Relaxation rate of a birth–death process with pairwise autocatalysis

A count n = 0, 1, 2, … rises by one at rate b(n) = 16 + n(n − 1) (inflow + pairwise autocatalysis) and falls by one at rate d(n) = 2n(n + 3) + 6 min(n, 3) (recombination with an excess partner + service). Bound the generator's gap Δ, with no cut-off on n.

Bounds are rounded outwards (lower ones down, upper ones up). Percentages come from the printed bounds.

For any observable f, the differences f(n+1) − f(n) decay under a tridiagonal matrix whose row n is −d(n), a(n) = b(n) + d(n+1), −b(n+1). Constants drop out, so its lowest level is Δ. A positive trial vector with successive ratios v(n) gives Chen's Barta-type bound Δ ≥ inf κ(n), κ = a(n) − d(n)/v(n−1) − b(n+1)v(n).
With v = 1, κ = 2n + 8 for n ≥ 3, and runs 14, 16, 18, 14, 16, 18, …. Its least value is at n = 0, so Δ ≥ 14.

From π(n+1)/π(n) = b(n)/d(n+1), the equilibrium π runs 0.34, 0.38, 0.19, 0.064, 0.019, 0.0054, …, with median 1. Hardy's inequality gives Δ ≥ 1/(4B), where B is the largest product of a tail's probability and the resistance Σ1/(πb) between it and the median. From the unrounded π, the largest on each side are 1/b(0) = 1/16 for n = 0 and 0.282 × 0.163 for n ≥ 2. So Δ ≥ 1/(4 × 0.0625) ≥ 4.00.

To force κ ≥ x, take p(n) = b(n+1)v(n) from the pivots p(n) = a(n) − x − b(n)d(n)/p(n−1):
n | b | d | a | p at x = 15.5, rounded down | at 15.6, up
0 | 16 | 0 | 30 | 14.5 | 14.4
1 | 16 | 14 | 48 | 17.05 | 16.85
2 | 18 | 32 | 72 | 22.71 | 22.22
3 | 22 | 54 | 96 | 28.18 | 26.94
4 | 28 | 74 | 126 | – | 33.49
5 | 36 | 98 | 162 | – | 41.06
6 | 46 | 126 | 204 | – | 47.25
7 | 58 | 158 | 252 | – | 42.46
8 | 72 | 194 | 306 | – | −38.56
As p(3) ≥ b(4), continue with v = 1. Then κ(4 + j) − 15.5 ≥ 2j + 0.5 ≥ 0, so Δ ≥ 15.5. The pivot −38.56 shows that a finite block has a level at or below 15.6, so Δ ≤ 15.6.

The same two tests, with x optimized:
pivots kept | tail v | Δ ≥ | Δ ≤ | width over the best upper bound | seconds
2 | 21/20 | 14.5 | 21.6 | 46% | 0.02
4 | 1 | 15.516 | 16.8 | 8.2% | 0.02
6 | 1 | 15.554 | 15.80 | 1.6% | 0.02
8 | 1 | 15.5752 | 15.615 | 0.26% | 0.02
10 | 1 | 15.5791 | 15.5853 | 0.040% | 0.02
12 | 1 | 15.5797 | 15.5807 | 0.0064% | 0.02
14 | 1 | 15.5798 | 15.5800 | 0.0013% | 0.02

So 15.5798 ≤ Δ ≤ 15.5800, a width of 0.0013% of the upper bound. Hardy reaches 26% of that bound, and v = 1 reaches 90%. The test function n has ⟨b⟩/Var n ≈ 17.2/1.10, about 1.00 times that bound (uncertified).